Is there a gap in a qubit chain with the moves 0010 ↔ 1011 and 1101 ↔ 1111?

Each site of an infinite chain has the states |0⟩, |1⟩, and H = Σhᵢ, where hᵢ acts on 4 consecutive sites as 3P₁ + 3P₂ + P₃, with orthogonal projectors on
P₁: |0010⟩ − |1011⟩
P₂: |1101⟩ − |1111⟩
P₃: the span of |0011⟩, |0101⟩, |0110⟩
Bound Δ, the infimum of the positive spectrum over all finite defects and domain walls between zero-energy states.

All bounds are rounded outwards (lower ones down, upper ones up). The percentage width comes from the printed bounds, as does the percentage after “at least”, which is rounded down.

Up to period 3, the repeating pattern on which no term acts is 0.

Upper bounds. H maps a finite defect in such patterns only to other shapes and positions of it, and any positive level among these is at least Δ (z is the Bloch phase per step, tried at ±1). A search of hundreds of defects for low levels gave these examples:
- …000 11 000… cannot move. On it H = 2.
- …000 1101 000… and …000 1111 000… form a closed class, which stays in place. On it 2H = [[7,−3], [−3,5]]. Here the lowest level is (6 − √10)/2 ≤ 1.419.
- …000 111 000… cannot move. On it H = 1.
- …000 1000001 000… reaches more than 1000 shapes. Keeping 3, 10, 40, 200, 1000 of them, always adding the narrowest neighbour (widths up to 8, 10, 10, 10, 12), and minimizing ⟨H²⟩/⟨H⟩, which ignores zero modes, gives Δ ≤ 3.34, 2.03, 0.8641, 0.8599, 0.8592, the last at z = 1.

On 5 sites, h₁+h₂ splits the strings on which it acts into connected classes:
00010 01011 (and 3 more with this spectrum): [[3,−3], [−3,5]]/2, characteristic polynomial 2x² − 8x + 3, eigenvalues (4 − √10)/2, (4 + √10)/2
00011 (and 5 more with this spectrum): 1
00110: 2
10010 11011 11101 11111: [[3,−3,0,0], [−3,6,0,−3], [0,0,3,−3], [0,−3,−3,6]]/2, characteristic polynomial x(x − 3)(2x² − 12x + 9), eigenvalues 0, (6 − 3√2)/2, 3, (6 + 3√2)/2
11010 11110: [[3,−3], [−3,3]]/2, eigenvalues 0, 3

On 7 sites, h₁+h₂+h₃+h₄ has these lowest classes:
0010000 1011000 (and 3 more with this spectrum): [[3,−3], [−3,5]]/2, characteristic polynomial 2x² − 8x + 3, eigenvalues (4 − √10)/2, (4 + √10)/2
0100100 0110110 0111010 0111110: [[3,−3,0,0], [−3,10,0,−3], [0,0,3,−3], [0,−3,−3,6]]/2, characteristic polynomial 4x⁴ − 44x³ + 138x² − 126x + 27, eigenvalues 0.309, 1.03, 3.39, 6.27
the 14 strings connected to 1000010: eigenvalues 0.277, 0.547, 0.799, 0.960, …
1001000 1101100 1110100 1111100: [[3,−3,0,0], [−3,8,0,−3], [0,0,3,−3], [0,−3,−3,6]]/2, characteristic polynomial 8x⁴ − 80x³ + 228x² − 180x + 27, eigenvalues 0.195, 0.955, 3.22, 5.63
1001010 1100100 1101010 1101110 1110110 1111010 1111110: [[5,0,0,−3,0,0,0], [0,3,0,0,−3,0,0], [0,0,5,0,0,−3,0], [−3,0,0,6,0,0,−3], [0,−3,0,0,8,0,−3], [0,0,−3,0,0,6,−3], [0,0,0,−3,−3,−3,9]]/2, characteristic polynomial (4x² − 22x + 21)(16x⁵ − 248x⁴ + 1312x³ − 2790x² + 2133x − 459), eigenvalues 0.353, 0.911, (11 − √37)/4, 2.90, …

A short certificate, checked exactly, is M = 0.08{h₁,h₂} + 0.22{h₂,h₃} + 0.25{h₃,h₄} + 0.25{h₄,h₅} + 0.2{h₅,h₆} + 0.13{h₁,h₃} + 0.3{h₂,h₄} + 0.34{h₃,h₅} + 0.23{h₄,h₆} + 0.2{h₁,h₄} + 0.38{h₂,h₅} + 0.42{h₃,h₆} + 0.4{h₁,h₅} + 0.6{h₂,h₆} + {h₁,h₆} + ΣᵢΣ_P aᵢ(P) g(P) Pᵢ ≥ 0, where h = Σg(P) P:
projector | g | a₁, a₂, a₃, a₄, a₅, a₆ | g − Σa
P₁ | 3 | 0.15, 0.32, 0.45, 0.55, 0.58, 0.57 | 0.38
P₂ | 3 | 0.4, 0.6, 1, 0.2, 0.3, 0.12 | 0.38
P₃ | 1 | 0.02, 0.08, 0.24, 0.15, 0.11, 0.02 | 0.38
The anticommutators have total weight 1 at each distance up to 5, as in H², and farther terms commute and have products ≥ 0. So the translates of M add up to at most H² − 0.38H, and Δ ≥ 0.38.

Lower bounds. Let εₘ be the least nonzero level of m consecutive terms with open ends. Terms more than 3 apart commute, so their products are ≥ 0, and ‖h‖ ≤ 3. Squaring the block and adding its translates, as Knabe did, then gives Δ ≥ (mεₘ − 3² × 3)/(m − 3), which no length below makes positive. More flexibly, a semidefinite program makes Σᵢⱼhᵢhⱼ/(m − |i − j|) − γΣhᵢ/m + Y⊗1 − 1⊗Y ≥ 0 on the block, where Y acts on the excited states of m − 1 terms, within each class of strings that they connect. Over all translates Y cancels and only distant products are missing, so H² ≥ γH and Δ ≥ γ.
m | largest matrix | εₘ ≥ | in the class of | unknowns in Y | γ | seconds
4 | 14 | 0.1948 | 1001000 | 100 | 0.164 | 0.2
5 | 25 | 0.1948 | 10010000 | 335 | 0.782 | 0.5
6 | 54 | 0.1948 | 100100000 | 1203 | 0.8528 | 2
7 | 130 | 0.1948 | 1001000000 | 4711 | 0.8579 | 23
8 | 372 | 0.1948 | 10010000000 | – | not run | 0.3

What mattered at m = 6. Each version of that inequality is limited by a worst block state (uncertified), whose products at distance 0, 1, … add up to about the best γ, in units of its energy. With Y = 0 it has 31, 9, 60, ≈0, ≈0, ≈0% of its energy on successive terms (averaged over degenerate states), whereas Y forces equal shares.
version | % of its energy in the leading parts of h | products by distance | γ
Y = 0 | P₃: 60, P₂: 40, the rest: <1 | 1.792, −0.600, −1.584, ≈0, ≈0, ≈0 | none
no products beyond distance 3 | P₃: 56, P₁: 31, P₂: 13 | 1.876, −0.721, 0.043, −0.561 | 0.637
full | P₁: 57, P₃: 41, P₂: 2 | 2.186, −1.177, −0.515, 0.305, 0.046, 0.007 | 0.8528

So 0.8579 ≤ Δ ≤ 0.8592, a width of 0.15% of the upper bound. The level ε₈ ≤ 0.1949, with 17, 7, 76, ≈0, ≈0, ≈0, ≈0, ≈0% of its energy on successive terms (averaged over its degenerate states), lies at least 77% below Δ: the ends put it inside the bulk gap.